Slicing a valley into transverse oscillators

A particle in two dimensions has H = −∇² + V with V = 3x⁴ + 4x² + (x⁴ + 3)²y² (ħ²/2m = 1). E₀ is its lowest energy. Bound E₀ from below by solving for y at fixed x, and from above by a trial state.

Bounds are rounded outwards (lower ones down, upper ones up). Gaps and percentages come from the rounded numbers as printed.

At fixed x the y oscillator has energy at least x⁴ + 3. So E₀ is at least the lowest level of a particle on the line, for which now V = 4x⁴ + 4x² + 3. Its ground state is even, so work on x > 0. For real W(x), integrating ‖ψ′ + Wψ‖² by parts gives H = A†A + U, with A = d/dx + W and U = V + W′ − W² (W(0) = 0 leaves no boundary term). As A†A ≥ 0, E₀ ≥ inf U, and a number lies under U if the difference can be written with no negative term.

With W = ax, U = 4x⁴ + (4 − a²)x² + a + 3, and inf U is largest near a = 2.38. For W = 5x/2,
  W′ = 5/2 and W² = 25x²/4
  U = 4x⁴ − 9x²/4 + 11/2
  U − 31/6 = 4x⁴ − 9x²/4 + 1/3 = 4(x² − 9/32)² + 13/768 ≥ 0
so E₀ ≥ 31/6 > 5.166.

With W = bx² + ax, U = (4 − b²)x⁴ − 2abx³ + (4 − a²)x² + 2bx + a + 3, and inf U is largest near a = 2.36 and b = 0.464. For W = x²/2 + 19x/8,
  W′ = x + 19/8 and W² = x⁴/4 + 19x³/8 + 361x²/64
  U = 15x⁴/4 − 19x³/8 − 105x²/64 + x + 43/8
  U − 16/3 = 15x⁴/4 − 19x³/8 − 105x²/64 + x + 1/24 = x(x − 2/3)²(15x/4 + 21/8) + (1/6)(x − 1/2)² + 5x²/192 ≥ 0
so E₀ ≥ 16/3 > 5.333.

Upper bound, in the plane. Under ψ², let x and y be independent Gaussians with variances α and β, and means 0. The Gaussian has ⟨H⟩ = 1/(4α) + 1/(4β) + 9α² + 4α + β(105α⁴ + 18α² + 9), and α = 1/6 and β = 1/6 give E₀ ≤ 3/2 + 3/2 + 11/12 + 4139/2592 = 14291/2592 < 5.514.

So 5.333 ≤ E₀ ≤ 5.514, a gap of 3.3% of the zero-point energy. Numerically (uncertified) E₀ ≈ 5.4884. On the same scale the lower bounds 5.166 and 5.333 miss it by 5.9% and 2.8%, and the upper by 0.47%. The problem on the line has its level near 5.4837, so slicing causes 3.0% of the best lower bound's miss.